Bound states of a waveguide junction with three leads

· ↑ · · · ·
· A B · · ·
· C D E F ·
G H I J K →
L M N · · ·
↓ · · · · ·

A to N are unit squares. Each arrow continues its row or column to infinity. With hard walls, bound the eigenvalues λₙ of −∇² below the continuum.

Bounds are rounded outwards (lower ones down, upper ones up). Gaps and binding energies come from the printed numbers.

The leads are 1 wide, so the continuum's edge is π² = 9.869604. Cutting off the leads and separating these pieces, with Neumann conditions on all sides that aren't entirely wall, can only lower any level that lies below the edge:

piece | size | hard on | levels/π²
AB | 2×1 | left, right | (1/2)² + 0 = 1/4; too high: 1 + 0 = 1
CD | 2×1 | left | (1/4)² + 0 = 1/16; (3/4)² + 0 = 9/16; too high: (1/4)² + 1 = 17/16
EFJK | 2×2 | bottom, top | 0 + (1/2)² = 1/4; (1/2)² + (1/2)² = 1/2; too high: 0 + 1 = 1
GHI | 3×1 | left | (1/6)² + 0 = 1/36; (1/2)² + 0 = 1/4; (5/6)² + 0 = 25/36; too high: (1/6)² + 1 = 37/36
LMN | 3×1 | left, right | (1/3)² + 0 = 1/9; (2/3)² + 0 = 4/9; too high: 1 + 0 = 1

With ten values below 1, at most ten levels lie there. Hard walls around ABCD (2×2, with 1/2), EFJK (2×2, with 1/2) and GHILMN (3×2, with 13/36 and 25/36) prove at least four.

Cut each lead off. A hard wall at the cut raises the levels. A Robin wall with the coefficient κ = √(t − ε), where t is that lead's threshold, can only lower any level that lies below the energy ε. With ε at the edge, finite elements (Lehmann–Goerisch from below, Ritz from above) bracket the count:

lead kept, in widths | Robin levels ≥ | hard levels ≤ | count | time
0 | 1.922, 3.406, 4.012, 5.314, 6.736, 7.309, 9.133, 9.581, 10.60 | 1.961, 3.600, 4.360, 5.916, 7.586, 7.854, 10.17 | 6 to 8 | 0.4 s
1/2 | 1.943, 3.510, 4.194, 5.612, 7.093, 7.531, 9.387, 9.650, 10.46 | 1.946, 3.524, 4.222, 5.679, 7.240, 7.633, 9.856, 10.23 | 7 to 8 | 0.6 s
3/2 | 1.944, 3.517, 4.207, 5.644, 7.161, 7.577, 9.498, 9.696, 10.19 | 1.945, 3.518, 4.209, 5.647, 7.167, 7.584, 9.635, 9.852, 10.77 | 8 | 0.8 s

Putting ε at each level gives the lower bounds below, and trial tails that decay at the rate κ give the upper ones. Binding is the edge minus the upper bound.

n | κ | lower | upper | binding/edge | gap/binding
1 | 2.814 | 1.94413 | 1.94415 | 80.3% | 0.00025%
2 | 2.52 | 3.51717 | 3.51720 | 64.4% | 0.00047%
3 | 2.379 | 4.20789 | 4.20792 | 57.4% | 0.00053%
4 | 2.055 | 5.64538 | 5.64542 | 42.8% | 0.00095%
5 | 1.644 | 7.16394 | 7.16399 | 27.4% | 0.0018%
6 | 1.512 | 7.58043 | 7.58050 | 23.2% | 0.0031%
7 | 0.5617 | 9.55363 | 9.55392 | 3.20% | 0.092%
8 | 0.3574 | 9.74171 | 9.74177 | 1.30% | 0.047%

So exactly eight levels lie below the edge. The maps give the trial probabilities in percent (uncertified), with the sign of ψ, or ± where both signs matter.

n = 1, with under 1% in the leads:
 ·  2  2  ·  ·
 · 10 20  5  1
 2 18 23  6  1
 1  6  3  ·  ·

n = 2, with under 1% in the leads:
  ·  −1  −1   ·   ·
  ·  ±1  −8 −14  −5
 +6 +17  ±4 −12  −5
 +7 +16  +3   ·   ·

n = 3, with 1% in the leads:
  · +12 +10   ·   ·
  · +15 +13  −9  −7
 −1  ±2  ±2 −13  −9
 −2  −3  −1   ·   ·

n = 4, with 2% in the leads:
  ·  −9  −6   ·   ·
  ·  −3  ±4  −3  −6
 −9  ±5 +21  ±3  −7
−13  ±5  +4   ·   ·

n = 5, with 4% in the leads:
  ·  +5  ±1   ·   ·
  ·  +3 −12  ±7  +7
 −6  ±5  ±7  ±4 +13
−13  ±5  +8   ·   ·

n = 6, with 3% in the leads:
  · −11  −8   ·   ·
  · +14  ±4  ±1  +2
 +2 +19  ±7  −2  +3
 −1 −10 −13   ·   ·

n = 7, with 27% in the leads:
  · +14  ±2   ·   ·
  ·  ±1 −13  ±2  −2
 +4  +7  ±2  +8  −7
 −5  −4  −2   ·   ·

n = 8, with 33% in the leads:
  ·  +3  −1   ·   ·
  ·  <1  ±6 −11  −2
 ±1  −4 +12  +4  +5
+11  −6  ±1   ·   ·